Two qubits with YY coupling, and two modes with longitudinal and bond coupling

With Pauli matrices X, Y, Z and untruncated oscillators a and b, in units of a's quantum,
H = 0.25(Z₁ + Z₂) + Y₁Y₂ + a†a + 1.5b†b + (0.3Z₁ + 0.15Z₂)(a + a†) + 0.6Y₁Y₂(b + b†).
Bound the ground energy E from below, by sums of squares and by constraints on the ground state's moments.

Bounds are rounded outwards (lower ones down, upper ones up). Gaps and percentages come from the printed numbers, unless stated otherwise.

H is real and commutes with Z₁Z₂. A Ritz state with up to 6 quanta gives E ≤ −1.41070975, which is S ≈ 0.293 below the uncoupled level at −1.118. Dropping the squares A†A with A = 0.3Z₁ + 0.15Z₂ + a and 1.5A†A with A = 0.4Y₁Y₂ + b leaves −0.3525 + 0.25(Z₁ + Z₂) + Y₁Y₂ − 0.09Z₁Z₂, so E ≥ −1.5606, a gap of 0.51 S.

Any other squares A†A may be dropped too, if what remains acts on the qubits alone. Letting A combine a, a†, b, b† and qubit operators of the same symmetry gives −1.4252, closing 90% of that gap. Further terms in A, the best pair first, with the runners-up in brackets:
iX₁Y₂b and iX₁Y₂b†: −1.4162, 96% closed (in their place, the pair with iY₁X₂b would reach about −1.4162 and that with iX₁Y₂a −1.4162).
Z₁b and Z₁b†: −1.4126, 99% closed (in their place, the pair with Z₂b would reach about −1.4126 and that with X₁X₂a −1.4144).
Y₁Y₂a and Y₁Y₂a†: −1.41134, 99.6% closed (in their place, the pair with X₁X₂a would reach about −1.41134 and that with Z₁a −1.41208).

Pruned and rounded, such a certificate is H = R + Σ Qᵢⱼvᵢ†vⱼ, with Q positive semidefinite and given by its lower triangle:
v = (Z₁, Z₂, iX₁Y₂, iY₁X₂, Y₁Y₂, a, a†, b, b†, iX₁Y₂b),
Q = [0.251; 0.068, 0.14; −0.218, −0.061, 0.223; −0.077, −0.144, 0.075, 0.161; −0.091, −0.07, 0.139, 0.111, 0.322; 0.23, 0.099, −0.075, −0.06, 0.059, 0.963; 0.07, 0.051, −0.075, −0.06, −0.059, 0, 0.037; 0.041, 0.029, 0.043, 0.034, 0.566, 0.02, 0.004, 1.486; −0.041, −0.029, 0.043, 0.034, 0.034, −0.004, −0.02, 0, 0.012; 0, 0, 0, 0, 0, 0, 0, 0, 0, 0.002].
Expanding reproduces H's terms with oscillators, for example:
Z₁a: 0.23 + 0.07 = 0.3
Z₂a: 0.099 + 0.051 = 0.15
Y₁Y₂b: 0.566 + 0.034 = 0.6
a†a: 0.963 + 0.037 = 1
b†b: 1.486 + 0.012 + 0.002 = 1.5
Z₁b: 0.041 − 0.041 = 0
Z₂b: 0.029 − 0.029 = 0
iX₁Y₂a: 0.075 − 0.075 = 0
iY₁X₂a: 0.06 − 0.06 = 0
Y₁Y₂a: 0.059 − 0.059 = 0
What remains is R = −1.146 − 0.028(Z₁ − Z₂) + 0.276(X₁X₂ + Y₁Y₂) − 0.286Z₁Z₂, whose lowest eigenvalue gives E ≥ −1.432. This short version closes 86% of the first gap.

Allowing every A that is linear in the oscillators is the same as minimizing ⟨H⟩ over moments of degree 2 with all ⟨A†A⟩ ≥ 0, and gives −1.41084. An eigenstate also has ⟨[H, O]⟩ = 0, which that optimum violates. Of the most violated cases, these four gain most, with shares from unrounded bounds:
[H, X₁X₂b] = 0.6Z₁Z₂ − 1.5X₁X₂b + 0.5i(X₁Y₂b + Y₁X₂b) + 0.3i(X₁Y₂ab + X₁Y₂a†b) + 0.6i(Y₁X₂ab + Y₁X₂a†b) has the mean −0.0019. Imposed alone, it closes 1.3% of what is left.
[H, Y₁Y₂b] = −0.6 − 0.5i(X₁Y₂b + Y₁X₂b) − 1.5Y₁Y₂b − 0.6i(X₁Y₂ab + X₁Y₂a†b) − 0.3i(Y₁X₂ab + Y₁X₂a†b) has the mean 0.0019. Imposed alone, it closes 1.3% of what is left.
[H, Z₁b] = 0.6iX₁Y₂ − 1.5Z₁b + 2iX₁Y₂b + 1.2i(X₁Y₂b² + X₁Y₂b†b) has the mean −0.0017. Imposed alone, it closes under 1% of what is left.
[H, Z₂b] = 0.6iY₁X₂ − 1.5Z₂b + 2iY₁X₂b + 1.2i(Y₁X₂b² + Y₁X₂b†b) has the mean −0.0017. Imposed alone, it closes under 1% of what is left.
A ground state has ⟨O†[H, O]⟩ ≥ 0 as well, since O cannot lower its energy. The cases that limit the fourth moments are
O = a²: ⟨0.6Z₁a†²a + 0.3Z₂a†²a + 2a†²a²⟩ ≤ 0.
O = ab: ⟨0.3Z₁a†b†b + 0.15Z₂a†b†b + 0.6Y₁Y₂a†b†a + 2.5a†b†ab⟩ ≤ 0.
O = b²: ⟨1.2Y₁Y₂b†²b + 3b†²b²⟩ ≤ 0.

In the table O runs over the products whose commutator fits the degree, and ⟨Oᵢ†[H, Oⱼ]⟩ is a positive matrix.
constraints | moments | lower bound | gap/S | time
degree 2: squares | 65 | −1.41084 | 4.4e-4 | 20 ms
and [H, O] | 65 | −1.410807 | 3.3e-4 | 20 ms
and O†[H, O] | 65 | −1.410807 | 3.3e-4 | 40 ms
degree 4: squares alone | 291 | −1.41084 | 4.4e-4 | 0.2 s
and O†[H, O] for O = a², ab, b² | 291 | −1.4107132 | 1.2e-5 | 0.2 s
and [H, O] | 291 | −1.4107119 | 7.3e-6 | 0.2 s
and O†[H, O] | 291 | −1.41070981* | 2.0e-7 | 0.8 s
*Proved, but the solver was too inaccurate to tell whether these constraints give more.
Squares of degree 4 alone gain nothing, as their quartic terms cannot cancel. The solver's residuals are bounded with the ground state's ‖aᵏψ‖ ≤ 0.45ᵏ and ‖bᵏψ‖ ≤ 0.4ᵏ, which follow from taking those powers for O. Maximizing ⟨H⟩ under the last row's constraints gives E ≤ −1.4107097 with no trial state.

With ⟨H⟩ held below the Ritz bound, the sixth row encloses these moments of the equal mixture of ground states:
moment | first row's optimum (uncertified) | proved
⟨Z₁⟩ | −0.429 | [−0.4290, −0.4289]
⟨Z₂⟩ | −0.429 | [−0.4290, −0.4289]
⟨Y₁Y₂⟩ | −0.867 | [−0.8676, −0.8675]
⟨Z₁a⟩ | −0.185 | [−0.1844, −0.1843]
⟨Z₂a⟩ | −0.185 | [−0.1844, −0.1843]
⟨Y₁Y₂b⟩ | −0.336 | [−0.3363, −0.3362]
⟨a²⟩ | 0.083 | [0.0829, 0.0830]
⟨a†a⟩ | 0.052 | [0.0518, 0.0519]
⟨b†b⟩ | 0.126 | [0.1259, 0.1260]